Quantum bond vibrations in an acyclic C₁₁H₁₃⁻ skeleton

In a Su–Schrieffer–Heeger model without Coulomb terms, 12 π electrons in all, each of spin ½, move on 11 carbon atoms, bonded along 1–2–3–4–5–6–7–8–9, 3–10–11. The one-electron matrix h has −t on each of the 10 bonds, and each t is the coordinate of its own untruncated oscillator, with the potential (t − 1)²/κ and the quantum ω. In units of an unstrained bond's hopping, κ = 0.5 and ω = 0.1. Enclose the ground energy E, counted from the free oscillators' zero-point energy.

Bounds are rounded outwards (lower ones down, upper ones up), and both terms of a bond's energy are rounded so as to lower it. The tables' gaps come from the printed numbers.

At t = 1, det(x + h) = x(x − 1)(x + 1)(x² − 3)(x⁶ − 6x⁴ + 8x² − 2). The occupied Hückel levels are −2.053, −1.732, −1.209, −1.000, −0.570, 0, which before rounding give −13.127. A Lewis structure that doubles 2–3, 4–5, 6–7, 8–9, 10–11, at t = 1.5, gives E ≤ −5·2.5 = −12.5.

At any geometry the electrons' energy is at least −tr|X| + μ, with X = h − μ, and tr|X| ≤ tr(A + XA⁻¹X)/2 for every matrix A > 0. That is quadratic in the t's, so H lies above a set of softened harmonic oscillators. For μ = 0 and a diagonal A, each atom adds −A/2. A bond gains −ct², with c the mean of 1/A on its two atoms, and its ground energy is −c/(1 − κc) + (ω/2)(√(1 − κc) − 1).
A = 1.9, as in McClelland's bound, gives E ≥ −11·0.95 − 10(0.7143 + 0.0071) = −17.664. Better, take A = 1.4 on the three atoms with one bond, 1.9 on the seven atoms with two bonds and 2.3 on the one atom with three bonds:
three bonds of type 1–2: c = 165/266, 1 − κc = 367/532, energy −0.8992 − 0.0085
four bonds of type 2–2: c = 10/19, 1 − κc = 14/19, energy −0.7143 − 0.0071
three bonds of type 2–3: c = 210/437, 1 − κc = 332/437, energy −0.6326 − 0.0065
So E ≥ −(3·1.4 + 7·1.9 + 1·2.3)/2 − 3·0.9077 − 4·0.7214 − 3·0.6391 = −17.426.

From above, relaxing the bonds to t = 1 + κp, with p the bond order, moves the levels to −2.66, −2.28, −1.63, −1.44, −0.84, 0, at an elastic cost of 2.294. From the unrounded levels, that determinant gives E ≤ −15.404, and mixing in states with one phonon and one electron–hole pair gives E ≤ −15.430 (30 ms). The unrounded levels' HOMO–LUMO gap goes from 0.570 to 0.841. The tables give upper minus lower bound relative to the upper bound's gain over Hückel, here 2.303. The choice A = |X|, with μ at the Fermi level, makes the inequality exact at one geometry. At the relaxed one its diagonal is 1.33, 1.80, 1.96, 1.69, 1.69, 1.73, 1.66, 1.83, 1.30, 1.80, 1.33. The first two rows are worked above, and each later bound is a separate certificate with a full matrix A.
A | E ≥ | gap
a number | −17.664 | 97%
by number of bonds | −17.426 | 87%
|X| with every t ≈ 1.33 | −15.679 | 11%
|X| at the relaxed geometry | −15.534 | 4.5%
optimized (30 ms) | −15.531 | 4.4%

At the relaxed geometry the comparison potential touches the true one and is convex, so for classical nuclei that geometry is the global minimum (to 10⁻⁶ in energy). The optimized A leaves frequencies of 0.62, 0.65, 0.68, 0.69, 0.72, 0.78, 0.83, 0.83, 0.86, 0.87 times ω. Against the determinant it loses 0.127, 2.4% of that in the potential's minimum and 97.6% in zero-point energy, while the phonon admixture gains 0.026. Uncertified:
bonds | Hückel p | relaxed t | mean t in the lower bound
1–2, 10–11 | 0.86 | 1.44 | 1.44
2–3, 3–10 | 0.47 | 1.22 | 1.22
3–4 | 0.59 | 1.31 | 1.30
4–5 | 0.66 | 1.33 | 1.33
5–6 | 0.59 | 1.28 | 1.28
6–7 | 0.70 | 1.37 | 1.36
7–8 | 0.52 | 1.23 | 1.24
8–9 | 0.84 | 1.44 | 1.43

one change | range of relaxed t | E ≥, relaxed A | E ≥, optimized A | E ≤ | gap
ω = 0.03 | as above | −15.444 | −15.443 | −15.412 | 1.4%
ω = 0.3 | as above | −15.794 | −15.769 | −15.475 | 13%
ω = 0.5 | as above | −16.053 | −15.992 | −15.512 | 20%
ω = 1 | as above | −16.702 | −16.507 | −15.583 | 38%
κ = 0.1 | 1.05 to 1.09 | −13.610 | −13.609 | −13.586 | 5.0%
κ = 0.2 | 1.09 to 1.17 | −14.091 | −14.090 | −14.046 | 4.8%
κ = 0.3 | 1.14 to 1.26 | −14.572 | −14.571 | −14.506 | 4.7%
κ = 1.2 | 1.47 to 2.09 | unstable | −18.905 | −18.693 | 3.8%
κ = 1.5 | 1.54 to 2.39 | unstable | −20.372 | −20.104 | 3.8%